Free energy of the Ising ferromagnet on a three-dimensional net with coordination 6 and 7

The infinite net has sites A, B and C in each cell (x,y,z). The bonds are A–A(0,0,1), A–B, A–B(0,1,0), A–B(−1,1,0), A–C(0,0,−1), A–C(−1,0,−1), B–C, B–C(−1,0,0), B–C(0,−1,0), C–C(0,0,1) and their translates, where a bare letter means cell 0. Each site has a spin + or −, and δᵢⱼ is 1 for equal spins and 0 otherwise. The Boltzmann weight has a factor (6/5)^δᵢⱼ for each bond. Up to a shift of the energy's zero, that is H = −ΣJσᵢσⱼ with βJ = 0.091. Z sums these weights on a box of N sites with free boundaries. Bound p = lim (ln Z)/N, which is −βf per site.

Bounds are rounded outwards (lower ones down, upper ones up), and the gaps between them come from the printed numbers.

The best product state found is uniform. By Gibbs–Bogoliubov, p is at least any state's entropy plus its mean log weight, here ln 2 + (5/3) ln(6/5), so p ≥ 0.9970.

Order the sites by z, then y, then x, then letter, and write the weight as a product of one factor W per site, which depends on that site and on a few earlier ones, its shield. Summing over the last site turns its W into a number R(shield), and so on backwards, so each site multiplies Z by between min R and max R. Moving a positive factor from some sites in one W to their translates in another leaves p unchanged, and can make R more even. Each site is numbered 0, and its shield 1, 2, … is the first k of its list, but always includes those before the semicolon, with which it interacts.
A: C(0,0,−1), A(0,0,−1), C(−1,0,−1); C(−1,0,0), A(1,−1,0), C(0,−1,0), A(−1,0,0), A(0,−1,0), C(−1,1,−1), C(0,1,−1), C(−2,1,−1), C(1,0,−1)
B: A, C(−1,0,0), A(1,−1,0), C(0,−1,0), A(0,−1,0); C(0,0,−1), C(1,−1,0), A(2,−1,0), C(1,0,−1), A(1,0,−1), C(0,1,−1), C(−1,1,−1)
C: B, C(0,0,−1); A, C(−1,0,0), C(1,−1,0), A(2,−1,0), A(1,−1,0), C(1,0,−1), A(1,0,−1), C(0,1,−1), C(−1,1,−1), A(0,1,−1)
Shield states are listed up to reversing all spins.

With nothing moved, only the sites that interact with site 0 matter.
A: W = (6/5)^(δ₀₁ + δ₀₂ + δ₀₃), so R(+++) = 216/125 + 1 = 341/125, R(++−) = R(+−+) = R(+−−) = 36/25 + 6/5 = 66/25.
B: W = (6/5)^(δ₀₁ + δ₀₂ + δ₀₃ + δ₀₄ + δ₀₅), so R(+++++) = 2.488 + 1 = 3.488, R(++++−) = R(+++−+) = R(++−++) = R(+−+++) = R(+−−−−) = 2.074 + 1.200 = 3.274, and otherwise R = 3.168.
C: W = (6/5)^(δ₀₁ + δ₀₂), so R(++) = 36/25 + 1 = 61/25, R(+−) = 2×6/5 = 12/5.
Hence, rounding outwards, 66/25 × 3.168 × 12/5 ≤ e^(3p) ≤ 341/125 × 3.489 × 61/25, and 0.999 ≤ p ≤ 1.049.

At k = 4, move factors from 2,3 of A to 0,4 of A; 1,2 of A to 0,3 of C and 1,3 of A to 0,4 of C.
A: W = (6/5)^(δ₀₁ + δ₀₂ + δ₀₃) · (60/59)^(δ₀₄ − δ₂₃) · (51/52)^(δ₁₂ + δ₁₃), so R(++++) = 1.662 + 0.946 = 2.608, R(+++−) = 1.634 + 0.962 = 2.596, R(++−+) = R(+−++) = 1.436 + 1.177 = 2.613, R(++−−) = R(+−+−) = 1.412 + 1.197 = 2.609, R(+−−+) = 1.200 + 1.416 = 2.616, R(+−−−) = 1.180 + 1.440 = 2.620.
B: W = (6/5)^(δ₀₁ + δ₀₂ + δ₀₃ + δ₀₄ + δ₀₅), so R(+++++) = 2.488 + 1 = 3.488, R(++++−) = R(+++−+) = R(++−++) = R(+−+++) = R(+−−−−) = 2.074 + 1.200 = 3.274, and otherwise R = 3.168.
C: W = (6/5)^(δ₀₁ + δ₀₂) · (52/51)^(δ₀₃ + δ₀₄), so R(++++) = 1.497 + 1 = 2.497, R(+++−) = R(++−+) = 1.468 + 1.020 = 2.488, R(++−−) = 1.440 + 1.040 = 2.480, R(+−++) = R(+−−−) = 1.248 + 1.200 = 2.448, R(+−+−) = R(+−−+) = 2×1.2235 = 2.447.
Hence, rounding outwards, 2.596 × 3.168 × 2.447 ≤ e^(3p) ≤ 2.620 × 3.489 × 2.498, and 1.000 ≤ p ≤ 1.043.

Next, arbitrary moved factors are optimized for each side separately, the lower one by a local search. The upper bound is then the Markov entropy decomposition, which replaces the entropy per site by that of a site given its shield. Gaps are relative to Δ = p − 0.9970, the gain over uniformly random states, which is 0.0144 at the midpoint of the best bounds.
k | shield states | p ≥ | p ≤ | gap/Δ | time
2 | 22 | 0.999 | 1.049 | 347% | 0.05 s
3 | 24 | 0.999 | 1.033 | 236% | 0.06 s
4 | 32 | 1.002 | 1.026 | 167% | 0.07 s
5 | 48 | 1.002 | 1.026 | 167% | 0.08 s
6 | 96 | 1.005 | 1.019 | 97% | 0.09 s
8 | 384 | 1.0092 | 1.0137 | 31% | 0.2 s
10 | 1,536 | 1.0099 | 1.0127 | 19% | 0.9 s
12 | 6,144 | 1.0105 | 1.0123 | 13% | 11 s

Adding C(0,−1,0) for A, C(0,0,−1) for B and A(2,−1,0) for C at k = 6 divides the gap by 1.7, while adding A(1,−1,0) for A and C(1,−1,0) for C at k = 5 doesn't change it to the digits shown. The Bethe approximation, 1.0108, is not excluded by the bounds. At k = 8, the upper bound is 1.049 with nothing moved, no better with one-site factors, 1.0138 with pairs, no better with triples and 1.0137 with four-site factors, as with all factors.

The local distribution that attains the k = 12 upper bound has, uncertified, ⟨δᵢⱼ⟩ = 0.554, against 0.500 in the product state. With the weight (6/5)^(δᵢⱼ) changed to w^(δᵢⱼ), w = 8/7 gives p ≤ 0.9236 and w = 63/50 gives p ≤ 1.1040. As p is convex in ln w, with slope (10/3)⟨δᵢⱼ⟩, chords to p ≥ 1.0105 prove 0.534 ≤ ⟨δᵢⱼ⟩ ≤ 0.575, averaged over bonds. For the entropy s = p − (10/3)⟨δᵢⱼ⟩ ln(6/5) that means 0.661 ≤ s ≤ 0.688, out of ln 2 = 0.693.